The ground-state spin of spins 5/2 on an 8-site fragment of the triangular lattice

All 8 sites have spin s = 5/2. H = Σ J Sᵢ·Sⱼ over 11 bonds:
J = 1 on 1–4, 1–5, 2–3, 2–6, 3–4, 3–6, 3–7, 4–5, 4–7, 6–7, 7–8
Without diagonalizing, which total spin from 0 to 20 has the least energy E(S)? M is the total Sᶻ.

Bounds, including those in the coupled state's steps, are rounded outwards (lower ones down, upper ones up). Differences and the percentage come from the printed bounds.

Lieb–Mattis fails on the loop 1–4–5–1, with its 3 antiferromagnetic bonds. A best collinear state turns 2, 4, 7 down and frustrates 1–5, 3–6, 4–7, for an energy −68.75 + 2×18.75 = −31.25 and |M| = 5. Others tie with it at |M| = 0.

S(A) sums the spins on the sites A, and a ⊗ b → c gives the sizes of two spins and of their sum. In a coupled state Sᵢ acts as gᵢS(A) (projection theorem), with g = 1 at first. Joining A to B adds the energy K times the product S(A)·S(B), where K = Σ J gᵢgⱼ over the bonds between them:
  Align S(2,7) to 5: g = 1/2.
  Align S(4,6) to 5: g = 1/2.
  S₁ with S₅, 5/2 ⊗ 5/2 → 2: product (6 − 8.75 − 8.75)/2 = −5.75, K = 1, energy −5.75; g scales by 1/2 and 1/2.
  S(1,5) with S(4,6), 2 ⊗ 5 → 3: product (12 − 6 − 30)/2 = −12, K = 2×1×(1/2)×(1/2) = 0.5, energy −6; g scales by (6 − 12)/12 = −1/2 and 3/2.
  S(1,4,5,6) with S₃, 3 ⊗ 5/2 → 7/2: product (15.75 − 12 − 8.75)/2 = −2.5, K = 2×1×(3/4) = 1.5, energy −3.75; g scales by (12 − 2.5)/15.75 = 38/63 and 25/63.
  S(1,3,4,5,6) with S₈, 7/2 ⊗ 5/2 → 6: product (42 − 15.75 − 8.75)/2 = 8.75, K = 0, energy 0; g scales by (15.75 + 8.75)/42 = 7/12 and 5/12.
  S(1,3,4,5,6,8) with S(2,7), 6 ⊗ 5 → 1: product (2 − 42 − 30)/2 = −35, K = 2×1×(25/108)×(1/2) + 3×1×(19/72)×(1/2) + 1×(5/12)×(1/2) = 361/432, energy < −29.247.
So min E ≤ −5.75 − 6 − 3.75 − 29.247 = −44.747, with S = 1. A matrix-product state certifies E(1) ≤ −47.841. Any sector with a lower bound above that is out.

Split H − 2.5M into solvable pieces, whose minima add up to a lower bound. M′ is a piece's own M:
  S₆·S₇ is least at 5/2 ⊗ 5/2 → 0: −8.75
  S₇·S₈ − 2.5M′ is least at 5/2 ⊗ 5/2 → 2: −5.75 − 2.5×2 = −10.75
  0.5 S(1,4,5)² − 2.5M′ is least at spin 3/2: 0.5×3.75 − 2.5×(3/2) = −1.875
  0.5 S(2,3,6)² − 2.5M′ is least at spin 3/2: 0.5×3.75 − 2.5×(3/2) = −1.875
  0.5 S(3,4,7)² is least at spin 1/2: 0.5×0.75 = 0.375
The pieces' fields total 2.5 on every site. Subtract the squares' s(s+1) terms, 39.375. The sum is −8.75 − 10.75 − 1.875 − 1.875 + 0.375 − 39.375 = −62.25, so at M = S, E(S) ≥ −62.25 + 2.5S. That reaches −47.841 at S ≈ 5.76, and excludes S ≥ 6.

A moment bound minimizes ⟨H⟩ requiring only ⟨O†O⟩ ≥ 0 for spin polynomials O of a given degree (at degree 3, scalars and vectors on connected sites), and that S² acts as S(S+1) in the moments used. Optimality adds two facts about a sector's lowest state: ⟨[H, Sᵢ·Sⱼ×Sₖ]⟩ = 0, and ⟨[O, [H, O]]⟩ ≥ 0 for O = Σ c Sᵢ·Sⱼ. Certified bounds on E(S) (costs are for S = 1), with a dash where one wasn't run:
S | multiplets | degree 1 (22 moments, <0.1 s) ≥ | degree 2 (296, <0.1 s) ≥ | + optimality (296, 0.2 s) ≥ | + degree 3 (1053, 0.8 s) ≥ | trial ≤
0 | 2666 | −55.465 | −48.048 | −47.981 | −47.736 | −47.478
1 | 7700 | −55.640 | −48.264 | −48.175 | −47.885 | −47.841
2 | 11,900 | −55.163 | −47.837 | −47.746 | −47.397 | −47.303
3 | 14,875 | −54.239 | −46.877 | – | – | –
4 | 16,429 | −52.910 | −45.422 | – | – | –
5 | 16,576 | −51.192 | −43.522 | – | – | –
The spins not listed are already excluded.

Degree 1 removes none; degree 2 removes S = 2 to 5; optimality removes none; degree 3 removes S = 0. E(1) is enclosed to 0.044 (0.092% of 47.841). So the ground state has S = 1, and not the collinear 0 or 5. The lowest level of another spin lies between −47.736 + 47.841 = 0.105 and −47.478 + 47.885 = 0.407 higher.

Uncertified mean ⟨Sᶻᵢ⟩ at M = S = 1 in the last relaxation (trial state in brackets): −0.23 (−0.30) on {1,5}, −1.03 (−0.96) on {2}, 0.40 (0.21) on {3}, 0.57 (0.74) on {4}, 1.17 (1.25) on {6}, −1.20 (−1.24) on {7}, 1.55 (1.59) on {8}. Over all sites they add up to M, apart from rounding.